Gap of an XYZ ferromagnet at its factorizing field on the stack of kagome layers

Spins ½ sit on the stack of kagome layers (each site has 4 in-plane bonds and 2 interlayer bonds). H sums a term h over the bonds: P + Q on in-plane bonds and (1/2)P + (1/2)Q on interlayer bonds, where P projects on 3|↑↑⟩ − 5|↓↓⟩ and Q on the singlet. Bound the least nonzero level Δ in the limit of large tori.

All bounds are rounded outwards (lower ones down, upper ones up). The percentage width comes from the printed bounds.

In Pauli matrices, h = 1/2 − (8/17)XX′ − (1/34)YY′ − (2/17)(Z + Z′) on in-plane bonds and h = 1/4 − (4/17)XX′ − (1/68)YY′ − (1/17)(Z + Z′) on interlayer bonds. The two uniform products of |↑⟩ ± (√15/5)|↓⟩ have zero energy, and overlap by 1/4 per site. This H also governs the second moments of a random circuit of Haar gates on sites of dimension 4.

Upper bounds. Call one ground state's spin 0 and the orthogonal spin 1. Then h on in-plane bonds gives 01 the energy 16/17 and 11 the energy 2/17, with amplitude −1/17 for 01 ↔ 10 and −√15/17 for 01 ↔ 11; h on interlayer bonds gives 01 the energy 8/17 and 11 the energy 1/17, with amplitude −1/34 for 01 ↔ 10 and −√15/34 for 01 ↔ 11. Waves of a few flips become orthogonal to both ground states on large tori. One flip spread evenly over all sites costs 4 × 15/17 + 2 × 15/34 = 75/17. The normalized uniform waves of one flip, two on in-plane bonds and two on interlayer bonds have the matrix [[75/17,−2√30/17,−√15/17], [−2√30/17,128/17,0], [−√15/17,0,145/17]], whose lowest level gives Δ ≤ 4.28. Bloch waves of all configurations within 1, 2 moves of one flip (12, 80 per cell, 0.06 s) give 4.28, 4.27, and 95.2% of the best one's weight is on single flips. Allowing up to 4 moves gains nothing in the first 3 digits.

Lower bounds come from H² ≥ γH. In H², products of disjoint bonds are ≥ 0, and adjacent ones obey {h,h′} ≥ −c(h + h′), with c set by the worse parity sector of three spins:
in-plane then in-plane, on ↑↑↑, ↓↓↑, ↓↑↓, ↑↓↓: h + h′ = [[18,−15,0,−15], [−15,42,−17,0], [0,−17,34,−17], [−15,0,−17,42]]/34, {h,h′} = [[81,−195,255,−195], [−195,425,−357,257], [255,−357,289,−357], [−195,257,−357,425]]/578, c = 4/17
in-plane then interlayer, on ↑↑↑, ↓↓↑, ↓↑↓, ↑↓↓: h + h′ = [[27,−30,0,−15], [−30,67,−17,0], [0,−17,51,−34], [−15,0,−34,59]]/68, {h,h′} = [[81,−195,255,−195], [−195,425,−357,257], [255,−357,289,−357], [−195,257,−357,425]]/1156, c = 2√2/17 ≤ 0.167
interlayer then interlayer, on ↑↑↑, ↓↓↑, ↓↑↓, ↑↓↓: h + h′ = [[18,−15,0,−15], [−15,42,−17,0], [0,−17,34,−17], [−15,0,−17,42]]/68, {h,h′} = [[81,−195,255,−195], [−195,425,−357,257], [255,−357,289,−357], [−195,257,−357,425]]/2312, c = 2/17
Also h² = h on in-plane bonds and h² = (1/2)h on interlayer bonds. So the weakest bonds, the in-plane ones, are left with γ = 1 − 6 × 4/17 − 4 × 0.167 ≈ −1.1, which proves nothing.

Knabe's argument squares the star of bonds at each site, which counts each adjacent pair once and each h² twice. The star of 6 has gap ≥ 0.466. Then the weakest bonds, the in-plane ones, are left with γ = 0.466 + 0.466 − 1 ≈ −0.068, which proves nothing.
The triangles of bonds have gap 26/17. Square each instead, correct the count of h², and pay c for the adjacent pairs left over. Then the weakest bonds, the interlayer ones, are left with γ = 1/2 − 8 × 0.167 − 2 × 2/17 ≈ −1.1, which proves nothing.

A semidefinite program instead splits H² − γH, sharing out its nearby products and each P and Q among clusters so that every cluster's operator is ≥ 0:
clusters added | shapes so far | unknown weights | Δ ≥ | seconds
three connected sites | 4 | 10 | fails (≈ −0.48) | 0.02
a site with its neighbours and all their mutual bonds | 5 | 24 | 0.431 | 0.2
loops of 3, 4 and 6 sites | 7 | 36 | 1.78 | 0.2
all connected sets of 4 | 19 | 122 | 1.78 | 0.4
all connected sets of 5 | 64 | 701 | 2.06 | 2
two loops with a common bond, up to 7 sites | 68 | 765 | 3.86 | 3
Without the products of disjoint bonds, the last row would give 0.429.

So 3.86 ≤ Δ ≤ 4.27, a width of 9.6% of the upper bound.